Lehmann's bounds on three ¹Σ⁺ levels of two electrons on charges 2 and 3/2 at R = 0.6 bohr

Two electrons move in the continuum around fixed point charges: X(1) and X(2) are a distance R apart, where R = 0.6. In atomic units Ĥ = h₁ + h₂ + 1/r₁₂, with h = −∇²/2 − 2/r_X(1) − (3/2)/r_X(2). Energies omit the Coulomb energy among the centres, 3/0.6 = 5. The point group is C∞v, of whose rotations about the z axis only multiples of 45° are used to sort the states. In the sector ¹Σ⁺ (totally symmetric), the levels are E₀ ≤ E₁ ≤ …, with each multiplet counted once. Enclose the lowest few together.

Energy bounds are rounded outwards (lower ones and ρ down, upper ones up), and certified gaps are rounded up. Heights above E₀ and their percentages come from the printed bounds.

The states of h below −0.32 are counted by the eigenvalues above 1 of its Birman–Schwinger kernel. Expanding that in 1300 Sturmians, with a bound on the rest, shows that eigenvalue number 31 is at most 0.899, so there are only 30: 10×σ + 6×π + 3×δ + φ. Gaussian orbitals |i⟩ approximate those, and 5×σ + 3×π + δ more allow for correlation. Bounds on their residuals prove h ≥ Σ eᵢ|i⟩⟨i| − 0.32(1 − P), where P projects on all 43. These are the main ones used below, with their radius about the centre of charge, their mean inverse distance from each kind of centre (which shows where they sit) and their e:

orbital | √⟨r²⟩ | ⟨1/r_X(1)⟩ | ⟨1/r_X(2)⟩ | e
1σ | 0.672 | 2.24 | 1.93 | −4.413
2σ | 1.37 | 1.07 | 1.13 | −1.741
3σ | 2.19 | 0.69 | 0.64 | −1.290
4σ | 3.5 | 0.44 | 0.45 | −0.736
5σ | 3.2 | 0.40 | 0.40 | −0.691
6σ | 4.6 | 0.33 | 0.32 | −0.606
7σ | 6.6 | 0.24 | 0.24 | −0.405

Without repulsion a configuration has its bare energy, the sum of its e. A state with an electron outside P is only known to lie above −4.413 − 0.32 = −4.733, a ceiling on every bound from these orbitals. Bazley's projection restores part of the repulsion: by Cauchy–Schwarz, 1/r₁₂ is at least the operator that is (Q r₁₂ Q)⁻¹ on a set Q of configurations and 0 elsewhere, so that replacement lowers every level.

Alone in Q, a configuration is lifted by 1/⟨r₁₂⟩, which is less than its true ⟨1/r₁₂⟩, while the others stay at their bare energies. The lowest few are:

sector | configuration | bare | ⟨r₁₂⟩ | bare + 1/⟨r₁₂⟩ | ⟨1/r₁₂⟩
¹Σ⁺ | (1σ)² | −4.413 − 4.413 = −8.826 | 0.8578 | −7.66 | 1.55
¹Σ⁺ | 1σ 2σ | −4.413 − 1.741 = −6.154 | 1.272 | −5.37 | 1.09
¹Σ⁺ | 1σ 3σ | −4.413 − 1.290 = −5.703 | 2.108 | −5.23 | 0.662
¹Σ⁺ | 1σ 4σ | −4.413 − 0.736 = −5.149 | 3.352 | −4.85 | 0.432
¹Σ⁺ | 1σ 5σ | −4.413 − 0.691 = −5.104 | 3.003 | −4.77 | 0.400
¹Σ⁺ | 1σ 6σ | −4.413 − 0.606 = −5.019 | 4.371 | −4.79 | 0.321
¹Σ⁺ | 1σ 7σ | −4.413 − 0.405 = −4.818 | 6.245 | −4.66 | 0.235

That projection supplies a ρ ≤ Eₙ. Take the lowest n Ritz functions ψ of K correlated Gaussians, with upper bounds λ and residuals r = (Ĥ − λ)ψ. If their matrix of (Ĥ − x)(Ĥ − ρ) has k negative eigenvalues, then at least k levels lie between x and ρ, so Eₙ₋ₖ > x. That is Lehmann's bound. Even with half its kinetic energy, h is certified to stay above −6.9. So with T the electrons' kinetic energy and any s > 0, Ĥ + c ≥ (T + s)/2 for c = 13.8 + s/2. Dividing the product by Ĥ + c gives a weighted bound, in which (ρ + c)μ takes the place of ‖r‖² when x is near λ, for a certified μ ≥ 2⟨r|(T + s)⁻¹|r⟩. For comparison, "one by one" estimates the gap from applying that to single functions from the top down, each taking as its ρ the better of the result for the level above and Bazley's bound on it.

¹Σ⁺ has 15·16/2 (σ⊗σ) + 9·10/2 (π⊗π) + 4·5/2 (δ⊗δ) + 1·2/2 (φ⊗φ) = 176 configurations. With Q made from the lowest orbitals:

orbitals | size of Q | E₀ ≥ | E₁ ≥ | E₂ ≥ | E₃ ≥
1 | 1 | −7.661 | −6.154 | −5.703 | −5.149
2 | 3 | −7.650 | −5.703 | −5.367 | −5.149
4 | 4 | −7.644 | −5.703 | −5.367 | −5.149
5 | 7 | −7.617 | −5.367 | −5.199 | −5.149
7 | 16 | −7.614 | −5.350 | −5.198 | −5.019
13 | 22 | −7.612 | −5.348 | −5.198 | −5.019
17 | 52 | −7.604 | −5.342 | −5.188 | −4.811
30 | 83 | −7.600 | −5.341 | −5.184 | −4.811
36 | 117 | −7.567 | −5.322 | −5.168 | −4.802
43 | 176 | −7.453 | −5.275 | −5.138 | −4.787

Take n = 3, ρ = −4.787, s = 5 and c = 16.3. In brackets is each Ritz value's gap to its weighted lower bound, with both rounded outwards:

K | λ₀ | λ₁ | λ₂ | seconds
12 | −7.335 (2.088) | −5.131 (3.420) | −5.050 (2.673) | 0.6
24 | −7.377 (0.121) | −5.224 (1.129) | −5.109 (1.074) | 1.2
48 | −7.387 (0.021) | −5.247 (0.185) | −5.124 (0.138) | 2.5
96 | −7.3892 (0.0019) | −5.250 (0.018) | −5.125 (0.018) | 6.2
192 | −7.38938 (0.00018) | −5.2504 (0.0017) | −5.1261 (0.0014) | 19
384 | −7.389397 (0.000019) | −5.25043 (0.00022) | −5.12620 (0.00014) | 72

At K = 384, the certified gaps compare with the estimates from the matrix's diagonal alone:

level | ‖r‖²/(ρ − λ) | unweighted gap | μ(ρ + c)/(ρ − λ) | weighted gap | one by one
E₀ | 0.198/2.602397 ≈ 0.076 | 0.077 | 4.07×10⁻⁶·11.513/2.602397 ≈ 1.8×10⁻⁵ | 0.000019 | 2.1×10⁻⁵
E₁ | 0.145/0.46343 ≈ 0.31 | 0.32 | 8.73×10⁻⁶·11.513/0.46343 ≈ 0.00022 | 0.00022 | 0.00079
E₂ | 0.143/0.33920 ≈ 0.42 | 0.42 | 3.94×10⁻⁶·11.513/0.33920 ≈ 0.00013 | 0.00014 | 0.00013

level | leading configurations (uncertified) | best enclosure | height above E₀
E₀ | (1σ)² 97% | [−7.389416, −7.389397] | —
E₁ | 1σ 2σ 83%, 1σ 4σ 14% | [−5.25065, −5.25043] | [2.138747, 2.138986] (±0.0056%)
E₂ | 1σ 3σ 86%, 1σ 6σ 11% | [−5.12634, −5.12620] | [2.263057, 2.263216] (±0.0035%)